Do the charges −1, −1.05 and 1.05 bind at masses 1, 0.9 and 4?

In the 3D continuum (ħ = 1), three particles with masses 1, 0.9 and 4 and charges −1, −1.05 and 1.05 have
H = p₁²/2 + 5p₂²/9 + p₃²/8 + 1.05/r₁₂ − 1.05/r₁₃ − 1.1025/r₂₃.
E is the bottom of the spectrum at zero total momentum.

Final and intermediate bounds are rounded outwards (lower ones down, upper ones up), with their coefficients rounded in the safe direction and the masses around a fixed centre up. Percentages come from the printed numbers.

1. The threshold. The atom 13 has reduced mass 0.8 and energy −0.441 and the atom 23 has reduced mass 36/49 and energy −0.4465125, so binding means E < −0.4465125.

2. One exponential. Any state's mean energy bounds E from above. Put r₁₂ = x + y, r₁₃ = x + z, r₂₃ = y + z, with volume r₁₂r₁₃r₂₃ dx dy dz. For the weight exp(−αx − βy − γz), let Π = αβγ. In units of 1/Π³, the overlap (the integral of 1) is 2(α + β + γ)(αβ + αγ + βγ) − 4Π, and the integral of 1/r₁₂ is 2α²β² + (α + β + γ)Π. By parts, ψ = e^(−F) has ⟨p²⟩ = ⟨∇²F⟩/2. Between two exponentials with exponents a, b and a′, b′ at a particle, its p² gives (a + b)(a′ + b′) − (ab′ + a′b)(1 − cos θ), with θ the angle there, and the integral of 1 − cos θ₁ is 4α²(β + γ). Take ψ = exp(r₁₂/2 − 5r₁₃/2 − 5r₂₃/2).
ψ² has (α, β, γ) = (4, 4, 10), Π = 160 and overlap 2·18·96 − 4·160 = 2816. 1/r₁₂ gives 2·16² + 2880 = 3392, 1/r₁₃ gives 2·40² + 2880 = 6080 and 1/r₂₃ gives 2·40² + 2880 = 6080.
Then p₁² gives −(1/2)·3392 + (5/2)·6080 = 13504, p₂² gives −(1/2)·3392 + (5/2)·6080 = 13504 and p₃² gives (5/2)·6080 + (5/2)·6080 = 30400. The kinetic energy is (1/2)·13504 + (5/9)·13504 + (1/8)·30400 = 162488/9 and the net attraction is −1.05·3392 + 1.05·6080 + 1.1025·6080 = 9525.6.
Multiplying the exponents by λ gives ⟨H⟩ ≤ 6.41131λ² − 3.38267λ. At λ ≈ 0.2638, E ≤ −3.38267²/(4·6.41131) ≤ −0.44618. That is 0.074% above −0.4465125.

3. Two exponentials. Take ψ = φ + 0.9χ, with φ = exp(r₁₂ − 9r₁₃ − 4r₂₃) and χ = exp(r₁₂ − 4r₁₃ − 9r₂₃).
φ² has (α, β, γ) = (16, 6, 26), Π = 2496 and overlap 2·48·668 − 4·2496 = 54144. 1/r₁₂ gives 2·96² + 119808 = 138240, 1/r₁₃ gives 2·416² + 119808 = 465920 and 1/r₂₃ gives 2·156² + 119808 = 168480.
Then p₁² gives −138240 + 9·465920 = 4055040, p₂² gives −138240 + 4·168480 = 535680 and p₃² gives 9·465920 + 4·168480 = 4867200. The kinetic energy is (1/2)·4055040 + (5/9)·535680 + (1/8)·4867200 = 2933520 and the net attraction is −1.05·138240 + 1.05·465920 + 1.1025·168480 = 529813.2.
φχ has (α, β, γ) = (11, 11, 26), Π = 3146 and overlap 2·48·693 − 4·3146 = 53944. 1/r₁₂ gives 2·121² + 151008 = 180290, 1/r₁₃ gives 2·286² + 151008 = 314600 and 1/r₂₃ gives 2·286² + 151008 = 314600. The three 1 − cos θ give 17908, 17908 and 59488.
Then p₁² gives 24·53944 + 13·17908 = 1527460, p₂² gives 24·53944 + 13·17908 = 1527460 and p₃² gives 169·53944 − 97·59488 = 3346200. The kinetic energy is (1/2)·1527460 + (5/9)·1527460 + (1/8)·3346200 = 18275345/9 and the net attraction is −1.05·180290 + 1.05·314600 + 1.1025·314600 = 487872.
χ² has (α, β, γ) = (6, 16, 26), Π = 2496 and overlap 2·48·668 − 4·2496 = 54144. 1/r₁₂ gives 2·96² + 119808 = 138240, 1/r₁₃ gives 2·156² + 119808 = 168480 and 1/r₂₃ gives 2·416² + 119808 = 465920.
Then p₁² gives −138240 + 4·168480 = 535680, p₂² gives −138240 + 9·465920 = 4055040 and p₃² gives 4·168480 + 9·465920 = 4867200. The kinetic energy is (1/2)·535680 + (5/9)·4055040 + (1/8)·4867200 = 3129040 and the net attraction is −1.05·138240 + 1.05·168480 + 1.1025·465920 = 545428.8.
Relative to φ², the other two have the weights 1.8·(96/121)³ ≈ 0.8989387 and 0.81·1³ = 0.81. The sums are about 146493.0 for the norm, 7293422 for the kinetic energy and 1410178 for the attraction.
Multiplying the exponents by λ gives ⟨H⟩ ≤ 49.7869λ² − 9.62624λ. At λ ≈ 0.09667, E ≤ −9.62624²/(4·49.7869) ≤ −0.46530.

4. Bazley's lower bound. Since p₃² = (p₁ + p₂)² = 0.016p₁² − 2p₂²/123 + (125/123)(0.984p₁ + p₂)², the kinetic energy is at least that of masses 0.997 and 0.904 around a fixed centre. Without 1.05/r₁₂ the ground state is exp(−1.04685r₁₃ − 0.99666r₂₃), at −0.54959625 − 0.549408825 = −1.099005075, and the next level is 0.41205661875 higher. The bare ground state has ⟨r₁₂⟩ = 3/2.0937 + 3/1.99332 − (3·1.04685² + 7·1.04685·0.99666 + 3·0.99666²)/(2·2.04351³) ≤ 2.143, so by Cauchy–Schwarz 1.05/r₁₂ is at least 1.05/2.143 times its projector. That lifts this one state and leaves the next level where it is.
E ≥ −1.099005075 + min(1.05/2.143, 0.41205661875) ≥ −0.68695.

Result: −0.68695 ≤ E ≤ −0.46530. The system is bound by at least 0.46530 − 0.4465125 ≥ 0.01878, or about 4.2% of the atom's binding energy, which step 2's state missed. A large basis gives −0.47123 (uncertified), so the proof finds about 76% of the binding.
Step 3's state has ⟨1/r₁₂⟩ ≤ 0.273, ⟨1/r₁₃⟩ ≈ 0.584 and ⟨1/r₂₃⟩ ≈ 0.547. So it stays below −0.4465125 while the coefficient of 1/r₁₂ is under 1.05 + 0.01878/0.273 ≥ 1.118.

Second case. Three particles with masses 1, 0.9 and 4 and charges −1, −1.1 and 1.05 have
H = p₁²/2 + 5p₂²/9 + p₃²/8 + 1.1/r₁₂ − 1.05/r₁₃ − 1.155/r₂₃.

1. The threshold. The atom 13 has reduced mass 0.8 and energy −0.441 and the atom 23 has reduced mass 36/49 and energy −0.49005, so binding means E < −0.49005. Far away, particle 1 feels 1/(20r), so any binding has to come from short distances.

2. One exponential. Take ψ = exp(−r₁₃/2 − 13r₂₃/2).
ψ² has (α, β, γ) = (1, 13, 14), Π = 182 and overlap 2·28·209 − 4·182 = 10976. 1/r₁₂ gives 2·13² + 5096 = 5434, 1/r₁₃ gives 2·14² + 5096 = 5488 and 1/r₂₃ gives 2·182² + 5096 = 71344.
Then p₁² gives (1/2)·5488 = 2744, p₂² gives (13/2)·71344 = 463736 and p₃² gives (1/2)·5488 + (13/2)·71344 = 466480. The kinetic energy is (1/2)·2744 + (5/9)·463736 + (1/8)·466480 = 2855818/9 and the net attraction is −1.1·5434 + 1.05·5488 + 1.155·71344 = 82187.32.
Multiplying the exponents by λ gives ⟨H⟩ ≤ 28.9098λ² − 7.48791λ. At λ ≈ 0.1295, E ≤ −7.48791²/(4·28.9098) ≤ −0.48485. That is 1.1% above −0.49005.

3. Two exponentials. Take ψ = φ + χ/2, with φ = exp(r₁₂ − 6r₁₃ − 4r₂₃) and χ = exp(−r₁₃ − 6r₂₃).
φ² has (α, β, γ) = (10, 6, 20), Π = 1200 and overlap 2·36·380 − 4·1200 = 22560. 1/r₁₂ gives 2·60² + 43200 = 50400, 1/r₁₃ gives 2·200² + 43200 = 123200 and 1/r₂₃ gives 2·120² + 43200 = 72000.
Then p₁² gives −50400 + 6·123200 = 688800, p₂² gives −50400 + 4·72000 = 237600 and p₃² gives 6·123200 + 4·72000 = 1027200. The kinetic energy is (1/2)·688800 + (5/9)·237600 + (1/8)·1027200 = 604800 and the net attraction is −1.1·50400 + 1.05·123200 + 1.155·72000 = 157080.
φχ has (α, β, γ) = (6, 9, 17), Π = 918 and overlap 2·32·309 − 4·918 = 16104. 1/r₁₂ gives 2·54² + 29376 = 35208, 1/r₁₃ gives 2·102² + 29376 = 50184 and 1/r₂₃ gives 2·153² + 29376 = 76194. The three 1 − cos θ give 3744, 7452 and 17340.
Then p₁² gives 5·16104 + 3744 = 84264, p₂² gives 18·16104 + 6·7452 = 334584 and p₃² gives 70·16104 − 40·17340 = 433680. The kinetic energy is (1/2)·84264 + (5/9)·334584 + (1/8)·433680 = 282222 and the net attraction is −1.1·35208 + 1.05·50184 + 1.155·76194 = 101968.47.
χ² has (α, β, γ) = (2, 12, 14), Π = 336 and overlap 2·28·220 − 4·336 = 10976. 1/r₁₂ gives 2·24² + 9408 = 10560, 1/r₁₃ gives 2·28² + 9408 = 10976 and 1/r₂₃ gives 2·168² + 9408 = 65856.
Then p₁² gives 10976, p₂² gives 6·65856 = 395136 and p₃² gives 10976 + 6·65856 = 406112. The kinetic energy is (1/2)·10976 + (5/9)·395136 + (1/8)·406112 = 275772 and the net attraction is −1.1·10560 + 1.05·10976 + 1.155·65856 = 75972.48.
Relative to φ², the other two have the weights (200/153)³ ≈ 2.2336529 and (1/4)·(25/7)³ ≈ 11.388484. The sums are about 183530.75 for the norm, 4375811.0 for the kinetic energy and 1250053.5 for the attraction.
Multiplying the exponents by λ gives ⟨H⟩ ≤ 23.8424λ² − 6.81113λ. At λ ≈ 0.1428, E ≤ −6.81113²/(4·23.8424) ≤ −0.48643.

4. Bazley's lower bound. Since p₃² = (p₁ + p₂)² = −0.19p₁² + 19p₂²/119 + (100/119)(1.19p₁ + p₂)², the kinetic energy is at least that of masses 1.05 and 0.869 around a fixed centre. Without 1.1/r₁₂ the ground state is exp(−1.1025r₁₃ − 1.003695r₂₃), at −0.5788125 − 0.5796338625 = −1.1584463625, and the next level is 0.434109375 higher. The bare ground state has ⟨r₁₂⟩ = 3/2.205 + 3/2.00739 − (3·1.1025² + 7·1.1025·1.003695 + 3·1.003695²)/(2·2.106195³) ≤ 2.084, so by Cauchy–Schwarz 1.1/r₁₂ is at least 1.1/2.084 times its projector.
E ≥ −1.1584463625 + min(1.1/2.084, 0.434109375) ≥ −0.72434.

Result: −0.72434 ≤ E ≤ −0.49005, the threshold itself. The trial states reach only −0.48643, so they fail to prove binding. A large basis reaches −0.49126 (uncertified).